Is there a complete gap above band 1 of a hexagonal lattice with plane group p3?

An atom in the infinite continuum has H = −∇² + V with

V = 0.6 [cos x + cos y + cos(x − y)] + 1.5 [sin x − sin y − sin(x − y)] − 0.8 [cos(2x − y) + cos(x − 2y) + cos(x + y)] + 0.5 [sin(2x − y) − sin(x − 2y) − sin(x + y)].

The coordinates are the phases bᵢ·r of the cell's reciprocal basis, so ∇² = ∂x² + ∂x∂y + ∂y², with energies in units of ħ²b₁²/2m. Reciprocal vectors G = (h, j) have integer entries, and |G|² = h² + hj + j². Bound Δ = min E₂(k) − max E₁(k), over the whole Brillouin zone of the primitive cell.

Bounds are rounded outwards (lower ones down, upper ones up), and squared distances are rounded up. Percentages and bounds on Δ come from the printed numbers, unless marked “before rounding” or “by slope”.

Term by term V ≥ −(0.6×3 + 1.5×3 + 0.8×3 + 0.5×3) = −10.2, and subdividing the cell proves V ≥ v = −7.2. Treated as separate oscillators (uncertified), the wells give Δ ≈ 3.5.

well at (in units of π) | per primitive cell | V | curvatures κ | quanta √(2κ) | lowest level
(4/3, 2/3) | 1 | −7.20 | 6.00, 6.00 | 3.46, 3.46 | −3.74
(0, 0) | 1 | −0.60 | 2.70, 2.70 | 2.32, 2.32 | 1.72
(2/3, 4/3) | 1 | 0.60 | 2.10, 2.10 | 2.05, 2.05 | 2.65

Symmetry and time reversal leave 1/6 of the zone, a triangle with corners Γ = (0, 0), K′ = (2/3, −1/3) and K = (1/3, 1/3), where |k|² ≤ 1/3. Plane waves up to a cutoff give upper bounds. On the rest H(k) ≥ d(G) = (|G| − |k|max)² − 7.2. If every d exceeds −1.1, subtracting Σ V|G⟩⟨G|V/(d + 1.1) over them (Schur) gives a lower matrix, whose levels below −1.1 are lower bounds at every k. Where a coarse search puts the edges, the two matrices give:

G² up to | waves | least d | E₁ at K′ | E₂ at M = (1/2, 0)
3 | 13 | (√4 − 0.577)² − 7.2 ≈ −5.2 | ≤ −3.25, no lower bound | ≤ −0.12, no lower bound
4 | 19 | (√7 − 0.577)² − 7.2 ≈ −2.9 | ≤ −3.73, no lower bound | ≤ −0.73, no lower bound
13 | 55 | (√16 − 0.577)² − 7.2 ≈ 4.5 | [−4.039, −4.025] | [−1.265, −1.232]
27 | 97 | (√28 − 0.577)² − 7.2 ≈ 15.0 | [−4.03076, −4.03065] | [−1.24694, −1.24657]

With 97 waves, the symmetry points and corners show that Δ ≤ −1.24 + 4.04 = 2.8:

k | levels for V = 0 | E₁ | E₂
Γ | 0, 1 (×6) | [−4.04, −4.03] | [−1.25, −1.24]
M = (1/2, 0) | 1/4 (×2) | [−4.04, −4.03] | [−1.25, −1.24]
K′ | 1/3 (×3) | [−4.04, −4.03] | [−1.25, −1.24]

In between, use that H(k) − |k|² is affine in k. Cut the domain into six cells and freeze the lowest state of each centre. Its energy is at least E₁ and convex in k, so the corners prove E₁ ≤ −4.00:

corners | top Ritz value there
Γ, (1/3, −1/6), (1/6, 1/6) | −4.00, −4.00, −4.00
(1/6, 1/6), (1/3, −1/6), (1/3, 1/12) | −4.01, −4.00, −4.02
(1/6, 1/6), (1/3, 1/12), K | −4.01, −4.02, −4.00
(1/3, −1/6), (1/2, 0), (1/3, 1/12) | −4.00, −4.01, −4.02
(1/3, −1/6), K′, (1/2, 0) | −4.00, −4.00, −4.00
(1/3, 1/12), (1/2, 0), K | −4.02, −4.01, −4.00

For E₂, cut the domain afresh, and in each cell add to the lower matrix a large multiple of the projector on the centre's lowest state. That has rank one, so the least eigenvalue μ is still at most E₂. For any point c, μ − |k − c|² is concave in k, so its least value at the corners bounds the whole cell. With rounded entries this gives E₂ ≥ −1.31:

corners | μ there | c | squared distance to c | least difference
Γ, (1/3, −1/6), (1/6, 1/6) | −1.27, −1.28, −1.28 | (0.19, 0) | 0.04, 0.03, 0.03 | −1.31
(1/6, 1/6), (1/3, −1/6), (1/3, 1/12) | −1.26, −1.28, −1.26 | (0.27, −0.04) | 0.04, 0.02, 0.03 | −1.30
(1/6, 1/6), (1/3, 1/12), K | −1.27, −1.26, −1.28 | (0.26, 0.26) | 0.03, 0.03, 0.02 | −1.30
(1/3, −1/6), (1/2, 0), (1/3, 1/12) | −1.28, −1.27, −1.26 | (0.41, −0.09) | 0.02, 0.03, 0.03 | −1.30
(1/3, −1/6), K′, (1/2, 0) | −1.28, −1.28, −1.28 | (0.5, −0.17) | 0.03, 0.03, 0.03 | −1.31
(1/3, 1/12), (1/2, 0), K | −1.26, −1.26, −1.28 | (0.4, 0.21) | 0.03, 0.04, 0.02 | −1.30

Conversely, E₁ ≥ −4.03076 at K′ and E₂ ≤ −1.24657 at M = (1/2, 0), so Δ ≤ 2.78419. The slack is the distance to that, as a share of its size. Now bisect the worst cell repeatedly, each half keeping its parent's bound if that is better. Here the corner values and distances aren't rounded. For comparison, the last column uses only that √(E + 7.2) has slope at most 1 in k, with at least as many cells.

cells | max E₁ ≤ | min E₂ ≥ | Δ ≥ | slack | time | Δ ≥, by slope
1 + 1 | −3.91 | −1.47 | 2.44 | 12% | 25 ms | −0.03
6 + 6 | −4.000 | −1.300 | 2.700 | 3.0% | 0.1 s | 1.31
24 + 24 | −4.023 | −1.260 | 2.763 | 0.76% | 0.6 s | 2.05
100 + 100 | −4.0287 | −1.2494 | 2.7793 | 0.18% | 2.6 s | 2.41
400 + 400 | −4.0301 | −1.2472 | 2.7829 | 0.046% | 10 s | 2.60

So 2.7829 ≤ Δ ≤ 2.78419, and the gap is complete. Before rounding, the cutoff's uncertainty in the two levels behind the upper bound makes up 41% of this interval. The cells that could still hold the edges are too spread out to locate them. The oscillator estimate is about 1.3 times the gap.

The same proof at other depths gives:

V scaled by | max E₁ | min E₂ | Δ
0.25 | [−0.38, −0.36] | [0.36, 0.37] | [0.72, 0.75]
0.5 | [−1.46, −1.44] | [0.18, 0.19] | [1.62, 1.65]
0.75 | [−2.70, −2.69] | [−0.42, −0.41] | [2.27, 2.29]
1 | [−4.03076, −4.0301] | [−1.2472, −1.24657] | [2.7829, 2.78419]